Lowest level of an undecomino with hard, free and attractive walls

· · A B ·
· C D E F
G H I · ·
J · K · ·

In the union of these 11 unit squares, a particle has the energy ∫|∇ψ|² + ∮αψ², so that ∂ψ/∂n + αψ = 0 on the boundary. Here α = −0.5 along the top of C and the bottom of K; α = 0 (free, or Neumann) along the bottom of J, the right of B and the right of F; and α = ∞ (hard, ψ = 0) on every other wall. Bound the lowest eigenvalue λ, in the continuum, and decide its sign. How does λ respond to a change of one wall?

Bounds are rounded outwards (lower ones down, upper ones up). Gaps come from the printed numbers.

Along a straight run of squares, the energy per unit probability is at least the lowest level of an interval with the same length and end coefficients.

direction | runs | length | α at the ends | level ≥
along x | AB | 2 | 0, ∞ | 0.616
along x | CDEF | 4 | 0, ∞ | 0.154
along x | GHI | 3 | ∞, ∞ | 1.096
along x | J, K | 1 | ∞, ∞ | 9.869
along y | ADIK | 4 | −0.5, ∞ | −0.230
along y | BE | 2 | ∞, ∞ | 2.467
along y | CH | 2 | −0.5, ∞ | 0
along y | F | 1 | ∞, ∞ | 9.869
along y | GJ | 2 | 0, ∞ | 0.616

No square's two runs are cheaper than D's, so slicing gives λ ≥ −0.076.

From above, try a piecewise bilinear ψ with these corner values:

· · 0 0 0 ·
· 0 0 7 0 0
0 0 7 0 0 0
0 0 0 0 · ·
0 0 0 0 · ·

Summed over A to K, ∫|∇ψ|² = (196 + 196 + 196 + 196 + 196 + 0 + 0 + 196 + 196 + 0 + 0)/6 = 686/3 and ∫ψ² = (196 + 196 + 196 + 490 + 196 + 0 + 0 + 196 + 196 + 0 + 0)/36 = 833/18. The integral of ψ² is 0 where α = −0.5. So λ ≤ 84/17 ≤ 4.942.

Hersch's method gives each shared edge its own number p, and adds p∫ψ² over that edge to the energy on one side and −p∫ψ² on the other, which changes nothing in total. Each square then separates into intervals with these Robin coefficients at their ends (α at walls), and λ is at least the lowest square's level. The table gives each interval's two coefficients and its ground state, with rounded constants and coordinates measured within the square, and adds up the exact levels, each rounded down.

square | x ends: ground state | y ends: ground state | level ≥
A | (∞, 0.3): sin(1.74x) | (−1.2, ∞): sinh(0.790(1−y)) | 3.032 − 0.625 = 2.407
B | (−0.3, 0): cosh(0.577(1−x)) | (0.1, ∞): sin(1.63(1−y)) | −0.333 + 2.663 = 2.330
C | (∞, 0.1): sin(1.63x) | (0.3, −0.5): cosh(0.612y + 0.54) | 2.663 − 0.375 = 2.288
D | (−0.1, 0.7): cos(0.663x + 0.15) | (1.1, 1.2): cos(1.39y − 0.67) | 0.439 + 1.918 = 2.357
E | (−0.7, 2.7): sin(0.257(1−x) + 0.095) | (∞, −0.1): sin(1.50y) | 0.065 + 2.263 = 2.328
F | (−2.7, 0): cosh(2.72(1−x)) | (∞, ∞): sin(πy) | −7.417 + 9.869 = 2.452
G | (∞, −1.9): sinh(1.80x) | (2.7, ∞): sin(2.41(1−y)) | −3.236 + 5.819 = 2.583
H | (1.9, −0.4): sin(0.698x + 0.35) | (∞, −0.3): sin(1.35y) | 0.487 + 1.829 = 2.316
I | (0.4, ∞): sin(1.79(1−x)) | (2.7, −1.1): sinh(0.955y + 0.37) | 3.206 − 0.912 = 2.294
J | (∞, ∞): sin(πx) | (0, −2.7): cosh(2.72y) | 9.869 − 7.417 = 2.452
K | (∞, ∞): sin(πx) | (−0.5, −2.7): cosh(2.73y − 0.19) | 9.869 − 7.471 = 2.398

Hence λ ≥ 2.288, set by C. Subdividing tightens this. Each row below uses the optimal p on its grid for the lower bound, and Rayleigh–Ritz with piecewise biquadratic functions for the upper one. The best trial state's kinetic energy is 3.07. Graded parts grow as 1:3:5:… from both ends.

parts per side | numbers p | functions | lower | upper | gap/kinetic energy | time
1 | 12 | 30 | 2.334 | 3.288 | 31% | 5 ms
2 equal | 68 | 152 | 2.531 | 3.154 | 20% | 10 ms
4 graded | 312 | 660 | 2.754 | 3.032 | 9.1% | 20 ms
8 graded | 1328 | 2732 | 2.871 | 2.987 | 3.8% | 80 ms
16 graded | 5472 | 11100 | 2.923 | 2.970 | 1.5% | 0.4 s

The attraction is too weak to pull λ below zero, which the printed certificate is the first to prove.

With a single wall changed, the same two methods give these enclosures of λ, for seven of the 16 walls.

wall | α | lower | upper
bottom of K | −0.5 → 0 | 2.906 | 2.975
top of C | −0.5 → 0 | 2.989 | 3.050
right of F | 0 → ∞ | 2.907 | 2.976
right of B | 0 → ∞ | 3.007 | 3.071
bottom of J | 0 → ∞ | 2.906 | 2.975
top of AB | ∞ → 0 | 1.519 | 1.557
right of IK | ∞ → 0 | 1.935 | 1.975